Six strictly correlated electrons in a row of four model atoms

On a continuous line, the density ρ is a sum of normalized peaks, with weights 1 for exp(−3|x|), 1 for exp(−1.5|x − 3|), 1.9 for exp(−|x − 6|) and 2.1 for exp(−|x − 11|). Pairs at distance d repel with w = 1/d. V is the least mean repulsion of any plan, a joint distribution of the six positions with density ρ.

Bounds on the repulsion are rounded outwards (lower ones down, upper ones up). Gaps come from the printed numbers.

Let N(x) be the mean number to the left of x. For falling, convex w, Seidl's plan is optimal (Colombo, De Pascale and Di Marino): draw t uniformly from (0, 1), and put the electrons where N(x) = t, t + 1, t + 2, t + 3, t + 4 and t + 5. It keeps the count in every interval as steady as whole numbers allow. Here the electrons' territories meet at x = 0.95, 3.94, 6.05, 9.03 and 11.05.

To bound its energy, cut t into K equal slices. Since w is convex, a pair's mean repulsion in a slice is at least w at its mean distance (Jensen), and at most the chord of w there, drawn across all distances that the positions' ranges allow (w at the least, if they are unbounded). For K = 5, with the chords from unrounded positions:
t | ranges of the positions | mean positions | repulsion ≥ | ≤
0 to 0.2 | −∞ to −0.31, 0.95 to 2.31, 3.94 to 4.63, 6.05 to 6.30, 9.03 to 9.81, 11.05 to 11.28 | −0.66, 1.75, 4.29, 6.17, 9.46, 11.16 | 3.76 | 4.38
0.2 to 0.4 | −0.31 to −0.08, 2.31 to 2.78, 4.63 to 5.17, 6.30 to 6.62, 9.81 to 10.28, 11.28 to 11.57 | −0.184, 2.573, 4.920, 6.450, 10.066, 11.415 | 4.04 | 4.20
0.4 to 0.6 | −0.08 to 0.07, 2.78 to 3.07, 5.17 to 5.55, 6.62 to 7.09, 10.28 to 10.61, 11.57 to 11.97 | −0.006, 2.933, 5.373, 6.837, 10.454, 11.755 | 4.05 | 4.20
0.6 to 0.8 | 0.07 to 0.29, 3.07 to 3.41, 5.55 to 5.83, 7.09 to 7.87, 10.61 to 10.85, 11.97 to 12.66 | 0.165, 3.226, 5.697, 7.443, 10.736, 12.278 | 3.78 | 3.94
0.8 to 1 | 0.29 to 0.95, 3.41 to 3.94, 5.83 to 6.05, 7.87 to 9.03, 10.85 to 11.05, 12.66 to ∞ | 0.53, 3.65, 5.94, 8.45, 10.96, 13.66 | 3.37 | 3.86

Averaging over the slices, with the last upper bound standing for V in gap/V:
K | V ≥ | V ≤ | gap/V | time
1 | 3.72 | no bound | – | 0.02 s
2 | 3.75 | 5.62 | 49% | 0.03 s
5 | 3.800 | 4.116 | 8.3% | 0.05 s
20 | 3.8183 | 3.8455 | 0.71% | 0.2 s
100 | 3.81998 | 3.82229 | 0.060% | 1 s
500 | 3.820161 | 3.820449 | 0.0075% | 5 s

The dual certificate is the Kantorovich potential u, whose slope at x is the leftward force from the other electrons when one is at x. With u(−∞) = 0, uncertified and from unrounded positions:
x | ρ | N(x) | the others | u′ | u
−1 | 0.077 | 0.027 | 1.2, 4.0, 6.1, 9.2, 11.1 | 0.28 | 1.03
0 | 1.5 | 0.508 | 2.9, 5.4, 6.8, 10.5, 11.8 | 0.19 | 1.27
1 | 0.12 | 1.006 | −1.5, 4.0, 6.1, 9.1, 11.1 | 0.02 | 1.44
2 | 0.19 | 1.128 | −0.5, 4.4, 6.2, 9.6, 11.2 | 0.10 | 1.47
3 | 0.80 | 1.548 | 0.0, 5.5, 6.9, 10.5, 11.8 | 0.15 | 1.60
4 | 0.30 | 2.018 | −1.1, 1.1, 6.1, 9.1, 11.1 | 0.13 | 1.76
5 | 0.39 | 2.327 | −0.1, 2.6, 6.5, 10.1, 11.5 | 0.29 | 1.94
6 | 0.97 | 2.952 | 0.7, 3.8, 8.8, 11.0, 14.1 | −0.05 | 2.18
7 | 0.37 | 3.569 | 0.0, 3.0, 5.5, 10.6, 11.9 | −0.41 | 1.82
8 | 0.18 | 3.823 | 0.3, 3.5, 5.9, 10.9, 12.8 | −0.12 | 1.56
9 | 0.19 | 3.995 | 0.9, 3.9, 6.0, 11.0, 16.3 | 0.09 | 1.55
10 | 0.40 | 4.269 | −0.2, 2.5, 4.8, 6.4, 11.4 | 0.39 | 1.76
11 | 1.1 | 4.944 | 0.6, 3.8, 6.0, 8.7, 13.9 | −0.14 | 2.10
12 | 0.39 | 5.611 | 0.1, 3.1, 5.6, 7.1, 10.6 | −0.61 | 1.52
13 | 0.14 | 5.857 | 0.4, 3.5, 5.9, 8.2, 10.9 | −0.31 | 1.07
14 | 0.053 | 5.947 | 0.6, 3.8, 6.0, 8.7, 11.0 | −0.18 | 0.84
15 | 0.019 | 5.981 | 0.8, 3.9, 6.0, 8.9, 11.0 | −0.12 | 0.69

Moving the peaks, with their shapes fixed (K = 200):
centres | V ≥ | V ≤
0, 1.5, 3, 5.5 | 6.6091 | 6.6107
0, 2.25, 4.5, 8.25 | 4.7866 | 4.7880
0, 4.5, 9, 16.5 | 2.86958 | 2.87030
0, 6, 12, 22 | 2.41643 | 2.41719